Bounds on the spread of a 10a₁ hole in H₂CSe

H₂CSe is planar (yz), with C–Se in that order along the twofold axis z. It has C–H = 1.10 Å, C–Se = 1.75 Å and ∠HCSe = 122°. Ĥ is the Coulomb Hamiltonian of 10 electrons (32 more are frozen) in 9 orbitals: 10a₁² 4b₂² 11a₁² 4b₁² 5b₂² of Hartree–Fock (RHF) in cc-pVDZ, and the 4 virtual combinations closest to the STO-3G space. Its rounded integrals define a finite-basis problem, not the continuum one. Energies are in eV, with totals counted from E(RHF) = −2438.802 Eh. The Fock levels are 10a₁ −21.63 (44% on Se), 4b₂ −17.12 (53% on C), 11a₁ −13.85 (61% on Se), 4b₁ −10.47 (61% on Se), 5b₂ −8.89 (94% on Se), 5b₁ 3.17 (61% on C), 12a₁ 11.09 (50% on Se), 13a₁ 16.18 (49% on H) and 6b₂ 16.77 (52% on H). Percentages are uncertified weights of orbitals on sets of like atoms and, below, of vectors in excitations i → a of the RHF determinant (only the largest are listed).

ψ is the lowest of 1408 ¹A₁ states (in C₂v). An electron is suddenly removed from 10a₁. Bound the probability F(t) that the ion is left less than t above ψ, from k Lanczos steps on the normalized hole state. Their diagonal and off-diagonal elements a_k and b_k are fixed by its first 2k energy moments (ψ comes from an untimed, verified diagonalization). Bounds are rounded outwards. Widths are taken from the printed bounds; other table entries, intermediate steps and diagnostics use unrounded values.

The 10a₁ spin orbital has occupation 0.9941, and its hole spreads over 2256 ²A₁ states with mean a₁ = 21.708, against Koopmans' 21.63. The variance, b₁² = 4.032², is 19% 11a₁ 4b₁ → 5b₁, 16% 10a₁ 4b₂ → 6b₂ and 15% 11a₁² → 12a₁. By Cantelli, F(14) ≤ 4.032²/(4.032² + 7.708²) ≈ 0.215 and F(38) ≥ 16.292²/(4.032² + 16.292²) ≈ 0.942.

With a₂ = 37.914 and b₂ = 12.345, the orthonormal polynomials at t = 26 are p₁ = 4.292/4.032 = 1.0645 and p₂ = (−11.914×1.0645 − 4.032)/12.345 = −1.3539. So a line at 26 can hold at most 1/(1 + 1.0645² + 1.3539²) ≈ 0.253. It does so when the Lanczos matrix is extended to 3×3 with the diagonal element 26 − 12.345×1.0645/(−1.3539) ≈ 35.7, which gives the rounded weights 0.7363 at 19.8, 0.2521 at 26 and 0.0115 at 49.5. By the Chebyshev–Markov–Stieltjes inequalities, its weight below t, without and with that line, encloses the true one: F(26) is in [0.736, 0.989]. No gap is needed.

The chain goes on with (a, b) = (44.7, 17.2), (56.4, 22.5), …, and 32 steps take 240 ms. The table bounds F(t), and its last row the most that any cell of a fine partition of the energy axis can hold:
t | k = 1 | k = 2 | k = 4 | k = 8 | k = 16 | k = 32
14 | [0, 0.215] | [0, 0.063] | [0, 0.014] | [0, 0.006] | [0, 0.005] | [0.002, 0.003]
18 | [0, 0.542] | [0, 0.315] | [0, 0.179] | [0, 0.157] | [0.002, 0.075] | [0.032, 0.050]
20 | [0, 0.848] | [0, 0.793] | [0, 0.784] | [0.008, 0.715] | [0.037, 0.632] | [0.067, 0.584]
22 | [0.005, 1] | [0.132, 0.980] | [0.331, 0.944] | [0.411, 0.925] | [0.489, 0.907] | [0.577, 0.865]
24 | [0.244, 1] | [0.541, 0.985] | [0.632, 0.971] | [0.717, 0.949] | [0.791, 0.928] | [0.858, 0.913]
26 | [0.531, 1] | [0.736, 0.989] | [0.760, 0.984] | [0.815, 0.969] | [0.861, 0.947] | [0.897, 0.926]
30 | [0.808, 1] | [0.868, 0.995] | [0.888, 0.992] | [0.905, 0.988] | [0.920, 0.984] | [0.927, 0.981]
38 | [0.942, 1] | [0.942, 1] | [0.965, 0.998] | [0.974, 0.995] | [0.980, 0.992] | [0.983, 0.990]
any one line | ≤ 1 | ≤ 0.97 | ≤ 0.88 | ≤ 0.83 | ≤ 0.66 | ≤ 0.53

Diagonalization (uncertified) finds the main lines 0.13 at 19.58 (67% 5b₂² → 12a₁), 0.41 at 20.11 (40% 10a₁ hole), 0.25 at 21.99 (40% 11a₁ 4b₁ → 5b₁) and 0.048 at 23.00 (72% 4b₁² → 12a₁). The widest interval left, at t = 20, is 0.11 eV from the line at 20.11. By k = 32, at least 47% of the 10a₁ hole is provably outside its strongest line.

For each hole, the same bounds on F at a window's two ends bound the weight in it:
hole | occupation | a₁ | b₁ | k | heaviest Ritz line | window | weight in it
10a₁ | 0.994 | 21.71 | 4.03 | 32 | 0.448 at 19.86 | 18 to 22 | [0.527, 0.832]
4b₂ | 0.990 | 17.11 | 5.31 | 32 | 0.594 at 15.10 | 13 to 17 | [0.862, 0.892]
11a₁ | 0.987 | 14.25 | 4.37 | 32 | 0.964 at 13.47 | 11 to 15 | [0.963, 0.965]
4b₁ | 0.957 | 11.29 | 3.15 | 32 | 0.972 at 10.88 | 9 to 13 | [0.971, 0.972]
5b₂ | 0.998 | 9.13 | 3.15 | 32 | 0.958 at 8.56 | 7 to 11 | [0.957, 0.959]